Interpolating in the repulsion: masses 2, 1 and ∞ and charges −1, −1.1 and 1.2

In the 3D continuum (ħ = 1), three particles with masses 2, 1 and ∞ and charges −1, −1.1 and 1.2 have
H = p₁²/4 + p₂²/2 + 1.1/r₁₂ − 1.2/r₁₃ − 1.32/r₂₃.
E is the bottom of the spectrum, with particle 3 fixed.

Final and intermediate bounds are rounded outwards (lower ones down, upper ones up), with their coefficients rounded in the safe direction. Gaps come from the printed bounds.

1. Bazley's bound. Without 1.1/r₁₂ the ground state is exp(−2.4r₁₃ − 1.32r₂₃), at −1.44 − 0.8712 = −2.3112, and the next level is 0.6534 higher. That alone gives E ≥ −2.3112. The bare ground state has ⟨r₁₂⟩ = 3/4.8 + 3/2.64 − (3·2.4² + 7·2.4·1.32 + 3·1.32²)/(2·3.72³) ≤ 1.328, so by Cauchy–Schwarz 1.1/r₁₂ is at least 1.1/1.328 times its projector. That lifts this one state and leaves the next level where it is.
E ≥ −2.3112 + min(1.1/1.328, 0.6534) = −1.6578. Let E(c) be the energy with c/r₁₂ as the repulsion. The same value −1.6578 already bounds E(0.868), since 0.6534·1.328 ≤ 0.868, so the rest of the repulsion has gone unused.

2. A coupling at which nothing binds. Below the threshold, the deeper atom's energy, E(c) would be an eigenvalue (HVZ theorem), with an eigenfunction ψ. Following Lieb, take the inner product of its equation with r₁₃ψ. The p₁² term is positive by Hardy's inequality, particle 2's atom minus E(c) is positive, and particle 1's attraction gives minus its coupling. Adding the same for r₂₃ψ, c⟨(r₁₃ + r₂₃)/r₁₂⟩ is less than the sum of the attractive couplings, and it is at least c by the triangle inequality. At c = 1.2 + 1.32 = 2.52 no eigenvalue can lie below the threshold, so E(2.52) = −1.44.

3. Chords. E(c) is an infimum of linear functions, so it lies above its chords. More is true: after the best dilation a state has √(−⟨H⟩) = (net attraction)/(2√(kinetic energy)), which is linear in c, so their supremum √(−E) is convex and lies below its chords.
On the chord from c = 0 to 2.52, E = E(1.1) gives the far end the weight 1.1/2.52 = 55/126:
E ≥ −(71/126)·2.3112 − (55/126)·1.44 ≥ −1.9310,
E ≥ −((71/126)·√2.3112 + (55/126)·√1.44)² ≥ −1.9057.
On the chord from c = 0.868 to 2.52, E = E(1.1) gives the far end the weight (1.1 − 0.868)/(2.52 − 0.868) = 58/413:
E ≥ −(355/413)·1.6578 − (58/413)·1.44 ≥ −1.6273,
E ≥ −((355/413)·√1.6578 + (58/413)·√1.44)² ≥ −1.6263.

4. A trial state. Any state's mean energy bounds E from above. Put r₁₂ = x + y, r₁₃ = x + z, r₂₃ = y + z, with volume r₁₂r₁₃r₂₃ dx dy dz. For the weight exp(−αx − βy − γz), let Π = αβγ. In units of 1/Π³, the overlap (the integral of 1) is 2(α + β + γ)(αβ + αγ + βγ) − 4Π, and the integral of 1/r₁₂ is 2α²β² + (α + β + γ)Π. By parts, ψ = e^(−F) has ⟨p²⟩ = ⟨∇²F⟩/2. Between two exponentials with exponents a, b and a′, b′ at a particle, its p² gives (a + b)(a′ + b′) − (ab′ + a′b)(1 − cos θ), with θ the angle there, and the integral of 1 − cos θ₁ is 4α²(β + γ). Take ψ = φ + χ/2, with φ = exp(−7r₁₃ − r₂₃) and χ = exp(3r₁₂ − 7r₁₃ − 6r₂₃).
φ² has (α, β, γ) = (14, 2, 16), Π = 448 and overlap 2·32·284 − 4·448 = 16384. 1/r₁₂ gives 2·28² + 14336 = 15904, 1/r₁₃ gives 2·224² + 14336 = 114688 and 1/r₂₃ gives 2·32² + 14336 = 16384.
Then p₁² gives 7·114688 = 802816 and p₂² gives 16384. The kinetic energy is (1/4)·802816 + (1/2)·16384 = 208896 and the net attraction is −1.1·15904 + 1.2·114688 + 1.32·16384 = 141758.08.
φχ has (α, β, γ) = (11, 4, 21), Π = 924 and overlap 2·36·359 − 4·924 = 22152. 1/r₁₂ gives 2·44² + 33264 = 37136, 1/r₁₃ gives 2·231² + 33264 = 139986 and 1/r₂₃ gives 2·84² + 33264 = 47376. The three 1 − cos θ give 12100, 2048 and 26460.
Then p₁² gives 28·22152 + 21·12100 = 874356 and p₂² gives 3·22152 + 3·2048 = 72600. The kinetic energy is (1/4)·874356 + (1/2)·72600 = 254889 and the net attraction is −1.1·37136 + 1.2·139986 + 1.32·47376 = 189669.92.
χ² has (α, β, γ) = (8, 6, 26), Π = 1248 and overlap 2·40·412 − 4·1248 = 27968. 1/r₁₂ gives 2·48² + 49920 = 54528, 1/r₁₃ gives 2·208² + 49920 = 136448 and 1/r₂₃ gives 2·156² + 49920 = 98592.
Then p₁² gives −3·54528 + 7·136448 = 791552 and p₂² gives −3·54528 + 6·98592 = 427968. The kinetic energy is (1/4)·791552 + (1/2)·427968 = 411872 and the net attraction is −1.1·54528 + 1.2·136448 + 1.32·98592 = 233898.24.
Relative to φ², the other two have the weights (16/33)³ ≈ 0.1139772 and (1/4)·(14/39)³ ≈ 0.01156459. The sums are about 19232.26 for the norm, 242710.7 for the kinetic energy and 166081.1 for the attraction.
Multiplying the exponents by λ gives ⟨H⟩ ≤ 12.6200λ² − 8.63554λ. At λ ≈ 0.3421, E ≤ −8.63554²/(4·12.6200) ≤ −1.4772.

Result: −1.6263 ≤ E ≤ −1.4772. Relative to the threshold's magnitude, 1.44, the gaps are 57.9% (no repulsion), 12.5% (Bazley), 31.5% (chord from 0), 29.8% (its square-root form), 10.4% (chord from 0.868) and 10.4% (square-root chord from 0.868). A large basis gives −1.4803 (uncertified), 0.146 above the lower bound and 0.0031 below the upper. The last particle's binding energy is between 0.0372 and 0.1863.

Second case. Three particles with masses 2, 1 and ∞ and charges −1, −1.2 and 1.2 have
H = p₁²/4 + p₂²/2 + 1.2/r₁₂ − 1.2/r₁₃ − 1.44/r₂₃.

1. Bazley's bound. Without 1.2/r₁₂ the ground state is exp(−2.4r₁₃ − 1.44r₂₃), at −1.44 − 1.0368 = −2.4768, and the next level is 0.7776 higher. That alone gives E ≥ −2.4768. The bare ground state has ⟨r₁₂⟩ = 3/4.8 + 3/2.88 − (3·2.4² + 7·2.4·1.44 + 3·1.44²)/(2·3.84³) ≤ 1.246, so by Cauchy–Schwarz 1.2/r₁₂ is at least 1.2/1.246 times its projector.
E ≥ −2.4768 + min(1.2/1.246, 0.7776) = −1.6992. The same value −1.6992 already bounds E(0.969), since 0.7776·1.246 ≤ 0.969, so the rest of the repulsion has gone unused.

2. A coupling at which nothing binds. At c = 1.2 + 1.44 = 2.64 no eigenvalue can lie below the threshold, so E(2.64) = −1.44.

3. Chords.
On the chord from c = 0 to 2.64, E = E(1.2) gives the far end the weight 1.2/2.64 = 5/11:
E ≥ −(6/11)·2.4768 − (5/11)·1.44 ≥ −2.0056,
E ≥ −((6/11)·√2.4768 + (5/11)·√1.44)² ≥ −1.9709.
On the chord from c = 0.969 to 2.64, E = E(1.2) gives the far end the weight (1.2 − 0.969)/(2.64 − 0.969) = 77/557:
E ≥ −(480/557)·1.6992 − (77/557)·1.44 ≥ −1.6634,
E ≥ −((480/557)·√1.6992 + (77/557)·√1.44)² ≥ −1.6621.

4. A trial state. Take ψ = φ + χ, with φ = exp(2r₁₂ − 6r₁₃ − 5r₂₃) and χ = exp(−7r₁₃ − r₂₃).
φ² has (α, β, γ) = (8, 6, 22), Π = 1056 and overlap 2·36·356 − 4·1056 = 21408. 1/r₁₂ gives 2·48² + 38016 = 42624, 1/r₁₃ gives 2·176² + 38016 = 99968 and 1/r₂₃ gives 2·132² + 38016 = 72864.
Then p₁² gives −2·42624 + 6·99968 = 514560 and p₂² gives −2·42624 + 5·72864 = 279072. The kinetic energy is (1/4)·514560 + (1/2)·279072 = 268176 and the net attraction is −1.2·42624 + 1.2·99968 + 1.44·72864 = 173736.96.
φχ has (α, β, γ) = (11, 4, 19), Π = 836 and overlap 2·34·329 − 4·836 = 19028. 1/r₁₂ gives 2·44² + 28424 = 32296, 1/r₁₃ gives 2·209² + 28424 = 115786 and 1/r₂₃ gives 2·76² + 28424 = 39976. The three 1 − cos θ give 11132, 1920 and 21660.
Then p₁² gives 28·19028 + 14·11132 = 688632 and p₂² gives 3·19028 + 2·1920 = 60924. The kinetic energy is (1/4)·688632 + (1/2)·60924 = 202620 and the net attraction is −1.2·32296 + 1.2·115786 + 1.44·39976 = 157753.44.
χ² has (α, β, γ) = (14, 2, 16), Π = 448 and overlap 2·32·284 − 4·448 = 16384. 1/r₁₂ gives 2·28² + 14336 = 15904, 1/r₁₃ gives 2·224² + 14336 = 114688 and 1/r₂₃ gives 2·32² + 14336 = 16384.
Then p₁² gives 7·114688 = 802816 and p₂² gives 16384. The kinetic energy is (1/4)·802816 + (1/2)·16384 = 208896 and the net attraction is −1.2·15904 + 1.2·114688 + 1.44·16384 = 142133.76.
Relative to φ², the other two have the weights 2·(24/19)³ ≈ 4.0309083 and (33/14)³ ≈ 13.096574. The sums are about 312682.4 for the norm, 3820741 for the kinetic energy and 2671092 for the attraction.
Multiplying the exponents by λ gives ⟨H⟩ ≤ 12.2193λ² − 8.54250λ. At λ ≈ 0.3495, E ≤ −8.54250²/(4·12.2193) ≤ −1.4930.

Result: −1.6621 ≤ E ≤ −1.4930. Relative to the threshold's magnitude, 1.44, the gaps are 68.3% (no repulsion), 14.3% (Bazley), 35.6% (chord from 0), 33.2% (its square-root form), 11.8% (chord from 0.969) and 11.7% (square-root chord from 0.969). A large basis gives −1.4961 (uncertified). The last particle's binding energy is between 0.053 and 0.2221.